The dipole polarizability in a Fues model of Hg⁺, from lines and sum rules

Each atom is modelled by one electron in the continuum, with the radial Hamiltonians H = −½d²/dr² + n_l(n_l − 1)/(2r²) − Z/r, whose levels are −Z²/(2(n_l + j)²) for j = 0, 1, … (atomic units). Here Hg⁺ has Z = 2, n_s = 1.7, n_p = 2.16. Such nodeless, coreless models only caricature real atoms, and the bounds are for the model. The ground state is the lowest s level, with energy E and radial function u. A state at ω above it has the strength s, the squared matrix element of z (dipole). Bound α = 2Σs/ω, from a few exact lines and the sums m_k = Σsωᵏ. Bounds are rounded outwards. Widths are taken from the printed bounds; other table entries, intermediate steps and diagnostics use unrounded values.

For Hg⁺'s p series, u = r^1.7 exp(−1.176471r) has ⟨r⁻²⟩ = 0.678472, ⟨r⁻¹⟩ = 0.692042, ⟨r⟩ = 1.87000 and ⟨r²⟩ = 4.29165. There, H − E multiplies ru by 1.176471/r − 1.0422/r². So m₀ = 4.29165/3 ≈ 1.4305, m₁ = (1.176471×1.87000 − 1.0422)/3 ≈ 0.38593 and m₂ = 0.14133. As the potential depends on l, m₁ is not the usual ½. The first line is at 2(1/1.7² − 1/2.16²) = 0.26337, with s = 2.352941^4.4×1.851852^5.32 Γ(5.86)²/(3 Γ(4.4) Γ(5.32)×2.102397^11.72) ≈ 1.4180, or 99.1% of m₀. The next are 0.00836 at 0.4918 and 0.000916 at 0.5765.

In each ω, the summand is decreasing and convex, with a negative third derivative. So whatever strength is not in explicit lines gives a lower bound if it is put at its mean m₁/m₀, and an upper one if it is all put at the next line, Δ. With m₂, a better upper bound shares it between Δ and x = (m₂ − Δm₁)/(m₁ − Δm₀) (Radau).

With no explicit line, the mean 0.2698 gives α ≥ 2(1.4305/0.26978) ≈ 10.60, and the gap α ≤ 2(1.4305/0.26337) ≈ 10.87. Subtracting its first line before rounding, Hg⁺'s p series has m₀ = 0.01259, m₁ = 0.01248 and m₂ = 0.04297, so the mean is 0.9916, and Radau puts 0.011413 at 0.4918 and 0.0011734 at x = 5.854. Then α ≥ 2(1.4180/0.26337 + 0.012587/0.99163) ≈ 10.79 and α ≤ 2(1.4180/0.26337 + 0.011413/0.49175 + 0.0011734/5.8539) ≈ 10.82.

explicit lines | ms, given the lines | strength left (Hg⁺, p) | its mean ω | α ≥ | ≤ (Radau) | ≤ (all at Δ) | width/middle
0 | 0.3 | 1.43 | 0.270 | 10.60 | 10.85 | 10.87 | 2.3%
1 | 0.3 | 0.0126 | 0.992 | 10.793 | 10.815 | 10.819 | 0.20%
2 | 0.5 | 0.00422 | 1.98 | 10.8060 | 10.8131 | 10.817 | 0.066%
4 | 0.6 | 0.00307 | 2.50 | 10.8081 | 10.8125 | 10.8154 | 0.041%
8 | 1 | 0.00290 | 2.61 | 10.8084 | 10.8122 | 10.8149 | 0.035%
16 | 2 | 0.00287 | 2.64 | 10.8085 | 10.8122 | 10.8147 | 0.034%

The first line removes 91% of the width. Sixteen leave 1.5% of it, and it cannot vanish, since the continuum always stays in the remainder.

At a frequency ν, 1/ω becomes ω/(ω² − ν²). The bounds hold even past the first resonance, as long as ν stays below the remainder:
ν | first line alone | α(ν), one line | α(ν), four lines
0.13 | 14.24 | [14.262, 14.287] | [14.2794, 14.2840]
0.23 | 45.36 | [45.390, 45.424] | [45.4141, 45.4194]
0.33 | −18.89 | [−18.864, −18.807] | [−18.8220, −18.8154]
0.42 | −6.978 | [−6.95, −6.80] | [−6.8417, −6.8326]